Magnetization curves of an Ising model on the square bilayer, with J₁, J₁′, J₂, J₂′ and J₄

The infinite square bilayer consists of the integer points (x, y, z) with z = 0 or 1, with metric R² = x² + y² + z². Each site has a spin σ = ±1, and H = Σ J σᵢσⱼ, counting each pair once, with couplings labelled by symmetry class.

class | R² | example | pairs per site
1 | 1 | (0,0,0) to (1,0,0), Δz = 0 | 2
1′ | 1 | (0,0,0) to (0,0,1), Δz = ±1 | 1/2
2 | 2 | (0,0,0) to (1,0,1), Δz = ±1 | 2
2′ | 2 | (0,0,0) to (1,1,0), Δz = 0 | 2
4 | 4 | (0,0,0) to (2,0,0) | 2

Bound the least energy per site E₀ at each magnetization M from 0 to 1, for (J₁, J₁′, J₂, J₂′, J₄) = (5, 1, 2, 3, 2), (6, 2, 5, 3, 1), (5, −4, 2, 4, 5), (8, 2, 3, 6, 4) and (5, 1, 1, 2, 1).

With spatial averages M = ⟨σ⟩ and C = ⟨σᵢσⱼ⟩, the energy per site is E = 2J₁C₁ + (1/2)J₁′C₁′ + 2J₂C₂ + 2J₂′C₂′ + 2J₄C₄. An inequality that holds in every state of a small cluster can be averaged over all the cluster's symmetry images. That makes it a linear constraint on these moments in any configuration, periodic or not. Below, a, b, c, … are the values on a cluster's sites, in order, and brackets give the classes of their pairs. Coexisting domains of two structures attain the chord between their points (M, E). Kanamori's method proves a chord to be E₀ by writing E minus the chord as a sum of nonnegative terms.

For (5, 1, 2, 3, 2), E = 10C₁ + (1/2)C₁′ + 4C₂ + 6C₂′ + 4C₄. A search of periodic cells suggests these structures, with moments (M, C₁, C₁′, C₂, C₂′, C₄):
I: σ = −1 only where 2x + y ≡ 0, 1 mod 4 (8-site cell); (0, −1/2, 1, −1/2, 0, 0); E = −13/2
II: σ = −1 only where x − y ≡ 0 mod 3 (6-site cell); (1/3, −1/3, 1, −1/3, 1/3, −1/3); E = −7/2
III: σ = −1 only where 2x − y ≡ 0 mod 5 (10-site cell); (3/5, 1/5, 1, 1/5, 1/5, 1/5); E = 53/10
IV: σ = −1 only where 2x − y + 3z ≡ 0 mod 6 (12-site cell); (2/3, 1/3, 1/3, 1/3, 1/3, 1/3); E = 49/6
V: σ = +1 everywhere; (1, 1, 1, 1, 1, 1); E = 49/2

On the right triangle a (0,0,0), b (2,0,0), c (1,0,1) [ac, bc in class 2; ab in 4], ⟨(a+b+c)²⟩ = 3 + 4C₂ + 2C₄ ≥ 1, as the sum is odd, so L₁ = 1 + 2C₂ + C₄ ≥ 0.
On the centred square a (0,−1,0), b (−1,0,0), c (0,0,0), d (1,0,0), e (0,1,0) [ac, bc, cd, ce in 1; ab, ad, be, de in 2′; ae, bd in 4], ⟨(a+b+2c+d+e−1)²⟩ = 9 − 12M + 16C₁ + 8C₂′ + 4C₄ ≥ 1, so L₂ = 2 − 3M + 4C₁ + 2C₂′ + C₄ ≥ 0.
On a (0,−1,0), b (−1,0,0), c (0,0,0), d (1,0,0), e (0,1,0), f (0,0,1) [ac, bc, cd, ce in 1; cf in 1′; af, bf, df, ef in 2; ab, ad, be, de in 2′; ae, bd in 4], ⟨(a+b+c+d+e+f−1)²⟩ = 7 − 12M + 8C₁ + 2C₁′ + 8C₂ + 8C₂′ + 4C₄ ≥ 1, so L₃ = 3 − 6M + 4C₁ + C₁′ + 4C₂ + 4C₂′ + 2C₄ ≥ 0.
Chord I–II is exact, as E − (9M − 13/2) = L₁ + 2L₂ + (1/2)L₃ ≥ 0.
On (0,0,0), (1,0,0) [in class 1], L₄ = ⟨(1−a)(1−b)⟩ = 1 − 2M + C₁ ≥ 0.
On a (−1,0,0), b (0,0,0), c (1,0,0), d (0,0,1) [ab, bc in 1; bd in 1′; ad, cd in 2; ac in 4], ⟨(a+b+c−d−1)²⟩ = 5 − 4M + 4C₁ − 2C₁′ − 4C₂ + 2C₄ ≥ 1, so L₅ = 2 − 2M + 2C₁ − C₁′ − 2C₂ + C₄ ≥ 0.
On the sites of L₃, ⟨(a+b+c+d+e+f−3)²⟩ = 15 − 36M + 8C₁ + 2C₁′ + 8C₂ + 8C₂′ + 4C₄ ≥ 1, so L₆ = 7 − 18M + 4C₁ + C₁′ + 4C₂ + 4C₂′ + 2C₄ ≥ 0.
Chord II–III is exact, as E − (33M − 29/2) = 2L₄ + L₅ + (3/2)L₆ ≥ 0.
On (0,0,0), (2,0,0) [in class 4], L₇ = ⟨(1−a)(1−b)⟩ = 1 − 2M + C₄ ≥ 0.
On (0,0,0), (1,1,0) [in class 2′], L₈ = ⟨(1−a)(1−b)⟩ = 1 − 2M + C₂′ ≥ 0.
On (0,0,0), (1,0,1) [in class 2], L₉ = ⟨(1−a)(1−b)⟩ = 1 − 2M + C₂ ≥ 0.
Chord III–IV is exact, as E − (43M − 41/2) = 8L₄ + (1/2)L₆ + 3L₇ + 4L₈ + 2L₉ ≥ 0.
On (0,0,0), (0,0,1) [in class 1′], L₁₀ = ⟨(1−a)(1−b)⟩ = 1 − 2M + C₁′ ≥ 0.
Chord IV–V is exact, as E − (49M − 49/2) = 10L₄ + 4L₇ + 6L₈ + 4L₉ + (1/2)L₁₀ ≥ 0.

So in a field, with energy E − hM, M = 0 for 0 < h < 9, M = 1/3 for 9 < h < 33, M = 3/5 for 33 < h < 43, M = 2/3 for 43 < h < 49 and M = 1 for h > 49. A linear program at fixed M also bounds E₀, starting from the range that the one-site moment leaves each term alone (Fréchet's inequalities). The table gives its bound at the M of I, II, III and IV as larger clusters are admitted, and the worst gap there, relative to the 13/2 by which I beats a random arrangement with the same M, which has E = 0.

M | 0 | 1/3 | 3/5 | 2/3 | gap
each term alone (Fréchet) | −49/2 | −49/6 | 49/10 | 49/6 | 277%
plus L on ≤ 3 sites | −41/2 | −49/6 | 49/10 | 49/6 | 215%
plus L on ≤ 4 sites | −41/2 | −49/6 | 49/10 | 49/6 | 215%
plus L on ≤ 5 sites | −9 | −29/6 | 49/10 | 49/6 | 38%
plus L on ≤ 6 sites | −13/2 | −7/2 | 53/10 | 49/6 | 0

For (6, 2, 5, 3, 1), E = 12C₁ + C₁′ + 10C₂ + 6C₂′ + 2C₄. The candidates are:
VI: σ = −1 only where x + y ≡ 0 mod 2 (4-site cell); (0, −1, 1, −1, 1, 1); E = −13
II: M = 1/3, E = −5
VII: σ = −1 only at (0,0,0), (1,1,1), with periods (2,0,0), (0,2,0) (8-site cell); (1/2, 0, 0, 0, 0, 1); E = 2
IV: M = 2/3, E = 31/3
V: M = 1, E = 31

On the regular tetrahedron a (0,0,0), b (1,1,0), c (1,0,1), d (0,1,1) [ac, ad, bc, bd in 2; ab, cd in 2′], ⟨(a+b+c+d−1)²⟩ = 5 − 8M + 8C₂ + 4C₂′ ≥ 1, so L₁₁ = 1 − 2M + 2C₂ + C₂′ ≥ 0.
On the square a (0,0,0), b (1,0,0), c (0,1,0), d (1,1,0) [ab, ac, bd, cd in 1; ad, bc in 2′], ⟨(a+b+c+d−1)²⟩ = 5 − 8M + 8C₁ + 4C₂′ ≥ 1, so L₁₂ = 1 − 2M + 2C₁ + C₂′ ≥ 0.
On the sites of L₅, ⟨(a+b+c+d−1)²⟩ = 5 − 8M + 4C₁ + 2C₁′ + 4C₂ + 2C₄ ≥ 1, so L₁₃ = 2 − 4M + 2C₁ + C₁′ + 2C₂ + C₄ ≥ 0.
Chord VI–II is exact, as E − (24M − 13) = 2L₄ + 3L₁₁ + 3L₁₂ + 2L₁₃ + (1 − C₁′) ≥ 0.
Chord II–VII is exact, as E − (42M − 19) = 8L₄ + L₆ + 2L₉ + 2L₁₁ ≥ 0.
Chord VII–IV is exact, as E − (50M − 23) = 8L₄ + L₆ + 2L₈ + 6L₉ ≥ 0.
Chord IV–V is exact, as E − (62M − 31) = 12L₄ + 2L₇ + 6L₈ + 10L₉ + L₁₀ ≥ 0.
So M = 0 for 0 < h < 24, M = 1/3 for 24 < h < 42, M = 1/2 for 42 < h < 50, M = 2/3 for 50 < h < 62 and M = 1 for h > 62. At M = 0 the linear program's bound, with Fréchet's inequalities always kept, drops from −13 to −41/3 without L₁₁, −14 without L₁₂ and −15 without L₁₃. No other single L matters there.

For (5, −4, 2, 4, 5), E = 10C₁ − 2C₁′ + 4C₂ + 8C₂′ + 10C₄. The candidates are:
VIII: σ = −1 only where x − y ≡ 0, 1 mod 4 (8-site cell); (0, 0, 1, 0, 0, −1); E = −12
IX: σ = −1 only where 6x − y ≡ 0, 1, 4, 5, 8, 11 mod 14 (28-site cell); (1/7, −1/7, 1, −1/7, 0, −5/7); E = −78/7
II: M = 1/3, E = −22/3
III: M = 3/5, E = 22/5
V: M = 1, E = 30

On the sites of L₂, ⟨(a+b+c+d+e)²⟩ = 5 + 8C₁ + 8C₂′ + 4C₄ ≥ 1, so L₁₄ = 1 + 2C₁ + 2C₂′ + C₄ ≥ 0.
Chord VIII–IX is exact, as E − (6M − 12) = 3L₁ + L₅ + 2L₇ + 4L₁₄ + (1 − C₁′) ≥ 0.
On the sites of L₅, ⟨(a−b+c+d−1)²⟩ = 5 − 4M − 4C₁ − 2C₁′ + 4C₂ + 2C₄ ≥ 1, so L₁₅ = 2 − 2M − 2C₁ − C₁′ + 2C₂ + C₄ ≥ 0.
On a (0,0,0), b (1,0,0), c (2,0,0), d (0,1,0), e (1,1,0), f (2,1,0), g (1,2,0), add these lines, whose means follow the arrows:
  −(a + b + c + d + e + f) → −6M
  ab + ad + bc + be + cf + de + ef → 7C₁
  ae + bd + bf + ce → 4C₂′
  2ac + df → 3C₄
  af + cd − (ag + cg) → 0, in a further class 5, with R² = 5
Over 2⁷ states the least sum is −4, so L₁₆ = 4 − 6M + 7C₁ + 4C₂′ + 3C₄ ≥ 0.
Chord IX–II is exact, as E − (20M − 14) = 2L₇ + 2L₁₅ + 2L₁₆ ≥ 0.
On the sites of L₂, ⟨(a+b+c+d+e−2)²⟩ = 9 − 20M + 8C₁ + 8C₂′ + 4C₄ ≥ 1, so L₁₇ = 2 − 5M + 2C₁ + 2C₂′ + C₄ ≥ 0.
Chord II–III is exact, as E − (44M − 22) = 2L₄ + 6L₇ + 4L₉ + 4L₁₇ + 2(1 − C₁′) ≥ 0.
Chord III–V is exact, as E − (64M − 34) = 10L₄ + 10L₇ + 8L₈ + 4L₉ + 2(1 − C₁′) ≥ 0.
So M = 0 for 0 < h < 6, M = 1/7 for 6 < h < 20, M = 1/3 for 20 < h < 44, M = 3/5 for 44 < h < 64 and M = 1 for h > 64. At M = 0 the linear program's bound drops from −12 to −14 without L₁, −38/3 without L₅ and −14 without L₁₄. No other single L matters there.

For (8, 2, 3, 6, 4), E = 16C₁ + C₁′ + 6C₂ + 12C₂′ + 8C₄. The candidates are:
I: M = 0, E = −10
X: σ = −1 only where 6x − y + 7z ≡ 0, 1, 4, 5, 8, 11 mod 14 (28-site cell); (1/7, −1/7, 3/7, −1/7, 0, −5/7); E = −59/7
II: M = 1/3, E = −5
III: M = 3/5, E = 47/5
IV: M = 2/3, E = 43/3
V: M = 1, E = 43

On a (0,0,0), b (1,0,0), c (2,0,0), d (0,1,0), e (1,1,0), f (2,1,0), g (0,2,0), k (1,2,0), l (2,2,0), add:
  −(a + b + c + d + f + g + k + l) − 2e → −10M
  2(be + de + ef + ek) + ab + ad + bc + cf + dg + fl + gk + kl → 16C₁
  ae + bd + bf + ce + dk + eg + el + fk → 8C₂′
  ac + ag + bk + cl + df + gl → 6C₄
Over 2⁹ states the least sum is −8, so L₁₈ = 4 − 5M + 8C₁ + 4C₂′ + 3C₄ ≥ 0.
Chord I–X is exact, as E − (11M − 10) = L₁ + L₃ + 2L₁₄ + L₁₈ ≥ 0.
On a (1,0,0), b (0,1,0), c (2,1,0), d (1,2,0), e (0,0,1), f (2,0,1), g (1,1,1), add:
  −(a + b + c + e + f + g) → −6M
  ae + af + ag + be + bg + cf + cg → 7C₂
  ab + ac + eg + fg → 4C₂′
  2ef + bc → 3C₄
  bf + ce − (de + df) → 0, in a further class 6, with R² = 6
Over 2⁷ states the least sum is −4, so L₁₉ = 4 − 6M + 7C₂ + 4C₂′ + 3C₄ ≥ 0.
Chord X–II is exact, as E − (18M − 11) = L₃ + (12/7)L₁₆ + (2/7)L₁₉ ≥ 0.
Chord II–III is exact, as E − (54M − 23) = 4L₄ + L₆ + 2L₇ + 2L₉ + 4L₁₇ ≥ 0.
Chord III–IV is exact, as E − (74M − 35) = 12L₄ + L₆ + 6L₇ + 8L₈ + 2L₉ ≥ 0.
Chord IV–V is exact, as E − (86M − 43) = 16L₄ + 8L₇ + 12L₈ + 6L₉ + L₁₀ ≥ 0.
So M = 0 for 0 < h < 11, M = 1/7 for 11 < h < 18, M = 1/3 for 18 < h < 54, M = 3/5 for 54 < h < 74, M = 2/3 for 74 < h < 86 and M = 1 for h > 86. At M = 0 the linear program's bound drops from −10 to −74/7 without L₁, −11 without L₃, −11 without L₁₄ and −21/2 without L₁₈. No other single L matters there.

For (5, 1, 1, 2, 1), E = 10C₁ + (1/2)C₁′ + 2C₂ + 4C₂′ + 2C₄. The candidates are:
VI: M = 0, E = −11/2
II: M = 1/3, E = −17/6
XI: σ = −1 only where 2x − y − z ≡ 0 mod 5 (10-site cell); (3/5, 1/5, 1/5, 2/5, 1/5, 1/5); E = 41/10
IV: M = 2/3, E = 37/6
V: M = 1, E = 37/2

On (0,0,0), (1,0,0), (2,0,0) [ab, bc in 1; ac in 4], (a+b+c)² ≥ 1 gives L₂₀ = 1 + 2C₁ + C₄ ≥ 0.
On a (0,0,0), b (1,0,0), c (2,0,0), d (0,1,0), e (1,1,0), f (2,1,0), g (0,2,0), k (1,2,0), l (2,2,0), m (1,1,1), add:
  −(a + c + g + l + m) − 2(b + d + f + k) − 3e → −16M
  2(be + de + ef + ek) + ab + ad + bc + cf + dg + fl + gk + kl → 16C₁
  em → C₁′
  bm + dm + fm + km → 4C₂
  ae + bd + bf + ce + dk + eg + el + fk → 8C₂′
  bk + df → 2C₄
Over 2¹⁰ states the least sum is −9, so L₂₁ = 9 − 16M + 16C₁ + C₁′ + 4C₂ + 8C₂′ + 2C₄ ≥ 0.
Chord VI–II is exact, as E − (8M − 11/2) = L₂₀ + (1/2)L₂₁ ≥ 0.
Chord II–XI is exact, as E − (26M − 23/2) = 6L₄ + (1/2)L₆ + L₁₇ ≥ 0.
Chord XI–IV is exact, as E − (31M − 29/2) = 8L₄ + (1/2)L₆ + L₇ + 2L₈ ≥ 0.
Chord IV–V is exact, as E − (37M − 37/2) = 10L₄ + 2L₇ + 4L₈ + 2L₉ + (1/2)L₁₀ ≥ 0.
So M = 0 for 0 < h < 8, M = 1/3 for 8 < h < 26, M = 3/5 for 26 < h < 31, M = 2/3 for 31 < h < 37 and M = 1 for h > 37. At M = 0 the linear program's bound drops from −11/2 to −13/2 without L₂₀ and −35/6 without L₂₁. No other single L matters there.

The searches whose results were kept took 1 s.